C₂¹¹⁺ at a bond length of 1.5: a lower bound from the local energy, built term by term

An electron moves around two fixed nuclei on the z axis: A, of charge 6, at z = −0.75, and B, of charge 6, at z = 0.75. Its distances are a from A and b from B. E is the ground-state energy. In atomic units, without the constant Coulomb energy between A and B,
  H = −∇²/2 + V, with V = −6/a − 6/b.
A large variational calculation gives E ≈ −22.0430 (computed), and the continuum starts at 0. The task is to prove a lower bound without a basis set.

The configurations are |a − b| ≤ 1.5 ≤ a + b. Let c = (a² + b² − 2.25)/(2ab), the cosine of the angle between the directions to A and B. The lowest state is unique and has no nodes, so it is a function of a and b that is symmetric in a and b. With Δ = ∇²,
  |∇a|² = 1, |∇b|² = 1, ∇a·∇b = c, Δa = 2/a, Δb = 2/b.

The local energy of φ = exp(−S) is
  W = Hφ/φ = V + ΔS/2 − |∇S|²/2.
For any state ψ of this form, integration by parts gives ⟨ψ|H − W|ψ⟩ = ∫|∇ψ − ψ∇φ/φ|²/2 ≥ 0, so E ≥ inf W (Barta's inequality). Here S must be finite inside the region. It may have cusps, but no kink across a surface, which would add a delta function to W. W is concave in the coefficients of S, so optimizing them is a convex problem with one constraint for each configuration, and only a few constraints are active. Adding a multiple of f to S changes W at the rate Δf/2 − ∇S·∇f. It can raise the best bound by at most its coefficient times the sum of these rates, weighted by the active constraints' Lagrange multipliers. Limits are for ε → 0⁺. Where W diverges, the constraint is that its leading coefficient is not negative, and the rates are those of that coefficient. The rates use the printed coefficients. Multipliers and optimized values are only computed. The multipliers add up to 1, apart from those where W diverges, and negligible ones are left out. “Proved” means that W ≥ the bound, with its denominators cleared, was verified rigorously for all configurations by Bernstein subdivision. Proved bounds are rounded down, and the gaps and their percentages come from the bounds and E as printed.

Start with S = α(a + b), for which
  W = (α − 6)/a + (α − 6)/b − α² − α²c.
With α = 6, E ≥ −72 is proved, which leaves a gap of 50 to the computed E.
At the optimum, the active constraints are:
  (1) a = 1.7, b = 0.2 (on the axis, on the side of B): W = −2α² + 95α/17 − 570/17, multiplier 1
  (2) a = 1.5 + ε, b = ε (at B): εW → α − 6, multiplier 18
Constraint (1) lies on a = 1.5 + b, where
  W = (α − 6)/b − 2α² + 2(α − 6)/(3 + 2b).

Each new term comes from a scan of simple ones, with constants sized from the variational wave function. Every candidate in turn is added, with all the coefficients roughly optimized, and one is picked by how much of the gap it closes, with a penalty for a long Δf. The other candidates shown are sampled afterwards, favouring those that gain, but leaving out any that beat it or nearly tie. Pairs of the candidates shown are tried too, though some may be skipped. A pair is kept only if it looks clearly better than those tried that include the term picked and have no tiny coefficient. The search also tries dropping a term that it added earlier, or changing any constant in it. These tries are reported only when they are adopted.

Round 1. About 20 candidates are tried for a term βf, including these:
  f = ln(a + b), Δf = 2/(a(a + b)) + 2/(b(a + b)) − 2(1 + c)/(a + b)².
  f = ln(1 + a² + b²), Δf = (21 + 4a² + 4b²)/(1 + a² + b²)².
  f = 1/(a + b), Δf = −9/(2ab(a + b)³).
  f = ab/(a + b), Δf = −(9ab − 4a⁴ − 4a³b − 4ab³ − 4b⁴)/(2ab(a + b)³).
Two more from the sample are left out, because their weighted sums of rates are unreliable.
With all the coefficients optimized again:
  f | rates at (1), (2) | weighted sum | best β | bound
  ln(a + b) | −10.2, 0.667 | 1.8 | no gain (meaning under about 1% of what is left to gain)
  ln(1 + a² + b²) | −11, 0 | −11 | no gain
  1/(a + b) | 5.7, −0.44 | −2.2 | no gain
  ab/(a + b) | −6.1, 1 | 12 | 7.1 | −26
Keep ab/(a + b), so that S = α(a + b) + βab/(a + b).
With β = 7 and α = 0.2, E ≥ −25.7 is proved, which leaves a gap of 3.7.
At the optimum, the active constraints are:
  (1) a = 1.65, b = 0.15 (on the axis, on the side of B): multiplier 0.58
  (2) a = 1.3475, b = 0.1525 (between A and B, on the side of B): multiplier 0.42
Constraint (2) lies on a = 0.75 + 0.5ℓ, b = 0.75 − 0.5ℓ for some ℓ, where
  W = −β(3 − 2ℓ)/9 − 2β/3 − β(3 + 2ℓ)/9 + 4(α − 6)/(3 + 2ℓ) + 2β(3 − 2ℓ)/(3(3 + 2ℓ)) + 4(α − 6)/(3 − 2ℓ) + 2β(3 + 2ℓ)/(3(3 − 2ℓ)) − (β(3 − 2ℓ)/6 − β(3 + 2ℓ)/6)²/2.

Round 2. About 17 candidates are tried for a term γf, including these:
  f = a² + b², Δf = 12. It makes ε²W → −8γ² at a = 1/ε + 1.5, b = 1/ε, so γ = 0.
  f = ln(a + b).
  f = ln(0.3 + a) + ln(0.3 + b), Δf = 2/(a(0.3 + a)) − 1/(0.3 + a)² + 2/(b(0.3 + b)) − 1/(0.3 + b)².
  f = a/(0.3 + a) + b/(0.3 + b), Δf = 2/(a(0.3 + a)) − 4/(0.3 + a)² + 2a/(0.3 + a)³ + 2/(b(0.3 + b)) − 4/(0.3 + b)² + 2b/(0.3 + b)³.
  f = ab, Δf = 2a/b + 2b/a + 2c. It makes ε²W → −2γ² at a = 1/ε + 1.5, b = 1/ε, so γ = 0.
  f = ln(0.5 + a²) + ln(0.5 + b²), Δf = 6/(0.5 + a²) − 4a²/(0.5 + a²)² + 6/(0.5 + b²) − 4b²/(0.5 + b²)².
With all the coefficients optimized again:
  f | rates at (1), (2) | weighted sum | best γ | bound
  ln(a + b) | −3.61, 4.87 | −0.048 | no gain
  ln(0.3 + a) + ln(0.3 + b) | −4.8, 3.4 | −1.4 | −1.4 | −23.9
  a/(0.3 + a) + b/(0.3 + b) | −3.3, −1.2 | −2.4 | −0.75 | −24.0
  ln(0.5 + a²) + ln(0.5 + b²) | −4.1, 9.4 | 1.6 | 2.2 | −22.9
Keep ln(0.5 + a²) + ln(0.5 + b²), so that S = α(a + b) + βab/(a + b) + γ(ln(0.5 + a²) + ln(0.5 + b²)).
With γ = 2.2, β = 8.4 and α = −2.24, E ≥ −22.93 is proved, which leaves a gap of 0.89.

So far, S = −2.24(a + b) + 8.4ab/(a + b) + 2.2(ln(0.5 + a²) + ln(0.5 + b²))
gives E ≥ −22.93. The gap is 1.8% of the first one, and 4.0% of the binding energy.

The search went further. Those steps are left out, as each gained little or was not proved, but they did lead to a better bound. The best one proved is E ≥ −22.83, which leaves a gap of 0.79, and comes from
  S = −1.6(a + b) + 8.94ab/(a + b) + 1.8(ln(0.5 + a²) + ln(0.5 + b²)) − 0.4(ln(0.3 + a) + ln(0.3 + b)).